Temple and Schur bounds for Fe₃ as a sulfide-bridged triangle

All 3 sites are Fe²⁺ (s = 2). H = Σ J Sᵢ·Sⱼ over 3 bonds (model values, cm⁻¹):
J = 200 on 1–3
J = 170 on 1–2
J = 150 on 2–3
Bound E(S), the lowest energy of total spin S, and find the ground state's spin.

Bounds are rounded outwards (lower ones down, upper ones up), and the terms of Schur's sum are rounded up. Errors and differences come from the printed numbers.

With S(…) summing spins, H is H₀ = 200 S₁·S₃ + 150 S(1,3)·S₂ plus V = 20 S₁·S₂. If S(1,3) has spin a, H₀ has Kambe's levels ε = 25 a(a+1) + 75 S(S+1) − 1650. Also 20 S₁·S₂ ≥ −20×2×(2 + 1) = −120.

By Weyl, a sector's nth level is at least its nth ε − 120; ρ is this bound for n = 2. Its first Kambe state has ⟨H⟩ = η ≥ E, where each bond of V adds J × projection factors × the dot product of the groups it joins. V's squared elements w to other states follow from 6j symbols, and only nonzero ones are listed. Temple gives E ≥ η − Σw/(ρ − η) if η < ρ. The Schur complement gives E ≥ L if L < ρ and Σ w/(ε − 120 − L) ≤ η − L.

S = 1, 3 multiplets: a = 1 at ε = −1450, 2 at −1350, 3 at −1200.
  η = −1450 + 20×(1/2)×(−3) = −1480, and ρ = −1470.
  To a = 2 at −1350: w = 20²×63/20 = 1260
  Temple: E ≥ −1480 − 1260/10 ≥ −1606.0, worse than Weyl's −1570.
  Schur: L = −1510.9 works, as 1260/40.9 ≤ 30.807 ≤ 30.9.

S = 0, 1 multiplet: a = 2 at ε = −1500.
  η = −1500 + 20×(1/2)×(−6) = −1560, which is E.

Diagonalization certifies −1493.866 ≤ E(1) ≤ −1493.865. Errors from that upper end, relative to η − E ≈ −1480 + 1493.865 = 13.865, with Schur and Ritz keeping the lowest Kambe states exactly:
  Weyl: ≥ −1570 (549%)
  Temple: ≥ −1606.0 (809%)
  1 state: ≥ −1510.9 (123%), ≤ −1480 (100%)
  2 states: ≥ −1493.957 (0.66%), ≤ −1493.47 (2.8%)
With the true second level, about −1391.502, in place of ρ, Temple's formula would give −1480 − 1260/88.498 ≈ −1494.24, an error of 2.7%.

For other spins Weyl gives E(2) ≥ −1320 from a = 0, E(3) ≥ −820 from a = 1, E(4) ≥ −120 from a = 2, and no less for the rest. So S = 0 is lowest, by between −1493.866 + 1560 = 66.134 and −1493.865 + 1560 = 66.135 cm⁻¹.